A Landau-level droplet of six bosons at L = 23 with Gaussian repulsion: bounds from smaller clusters

Six bosons in the plane are restricted to one Landau level, with orbitals of angular momentum 0, 1, 2, … and total angular momentum L = 23, which leaves 454 states. A pair of relative angular momentum m (even) has the energy V_m = (3/4)^m, as for a Gaussian potential in the lowest level. Bound the least interaction energy E.

Bounds are rounded outwards (lower ones down, upper ones up), the certificate's constant down, and the first term of each S(x) up. Gaps come from the printed numbers.

The energy is Σ V_m n_m, where n_m ≥ 0 is the mean number of pairs with that m, so conditions on the n_m bound it from below. The m of the 15 pairs sum to 6/2 times the part of L that isn't in the centre of mass, so Σ m n_m ≤ 6·23/2 = 69, a mean m ≤ 23/5. The optimum, on the convex hull of V_m, is n₄ = 10.5 and n₆ = 4.5, with V₄ = 81/256 and V₆ = 729/4096, so E ≥ 10.5·(81/256) + 4.5·(729/4096) → 4.12.

The guiding-centre structure factor at wave number √x is a mean square. Averaged over directions, that says S(x) = 3 exp(x/2) + Σ n_m L_m(x) ≥ 0, with Laguerre's L_m. With the first term rounded up, that optimum has S(0.7) ≈ 4.26 + 10.5·(−0.549) + 4.5·(−0.527) ≈ −3.9. Imposing it at 19 points up to x = 5 gives 5.12, at n₀ ≈ 1.56, n₂ ≈ 3.13, n₆ ≈ 9.86 and n₈ ≈ 0.444 (rounded afterwards). The rounded certificate is V_m ≥ 0.6972 − 0.0594 m + 0.228 L_m(0.6) + 0.0743 L_m(0.7) for m = 0, 2, …, 22, so E ≥ 15·0.6972 − 0.0594·69 − 0.228·4.05 − 0.0743·4.26 ≥ 5.11. The unrounded certificate, which isn't printed, proves the stronger 5.12.

Clusters give another bound. Let e_k(M) be the least energy of k particles with angular momentum M. Any k of the six have the same energy per pair as the whole, and a mean internal M ≤ 23(k − 1)/5, so the lower convex hull of e_k over all M ≤ 23 bounds that energy. Only M near the mean are listed, but the hull also takes in the others, bounded by diagonalization or by the hull for k − 1.
k = 3, mean M ≤ 46/5: for M = 5 to 14, e₃ ≥ 1.6823, 1.3439, 1.3439, 1.166, 0.9005, 0.9005, 0.8258, 0.6022, 0.6022, 0.5769. The hull rests on M = 9 and 12, so E ≥ (15/3)·[(14/15)·0.9005 + (1/15)·0.6022] ≥ 4.40.
k = 4, mean M ≤ 69/5: for M = 9 to 18, e₄ ≥ 2.9514, 2.7458, 2.5475, 2.2417, 2.2417, 2.0862, 1.8947, 1.6543, 1.6543, 1.5543. The hull rests on M = 12 and 16, so E ≥ (15/6)·[(11/20)·2.2417 + (9/20)·1.6543] ≥ 4.94.
k = 5, mean M ≤ 92/5: for M = 14 to 23, e₅ ≥ 4.4772, 4.1631, 4.0355, 3.8497, 3.6539, 3.5048, 3.2152, 3.202, 3.0671, 2.8938. The hull rests on M = 15 and 20, so E ≥ (15/10)·[(8/25)·4.1631 + (17/25)·3.2152] ≥ 5.27.

From above, the best single configuration, in the orbitals 0¹ 3³ 7² (exponents are occupations), has n₀, n₂, …, n₁₄ ≈ 3.33, 3.86, 3.06, 2.55, 0.37, 1.50, 0.11, 0.21 and, from all its unrounded n_m, E ≤ 7.06. Diagonalization gives 1.71, 3.51, 3.56, 2.70, 2.07, 1.24, 0.18, 0.03 and E ≤ 5.58.
bound | largest matrix | E ≥ | gap/5.58 | time
pairs | 1 | 4.12 | 26% | –
pairs and S(x) | 1 | 5.12 | 8.2% | 5 ms
k = 3 | 24 | 4.40 | 21% | 10 ms
k = 4 | 136 | 4.94 | 11% | 40 ms
k = 5 | 291 | 5.27 | 5.6% | 60 ms

For L = 20 to 25, the best of these methods, rerun at each L, put E in [5.96, 6.18], [5.73, 5.93], [5.50, 5.72], [5.27, 5.58], [5.05, 5.28], [4.82, 5.14]. So it falls strictly on reaching L = 21 and 22, where the lowest state can't be a centre-of-mass excitation.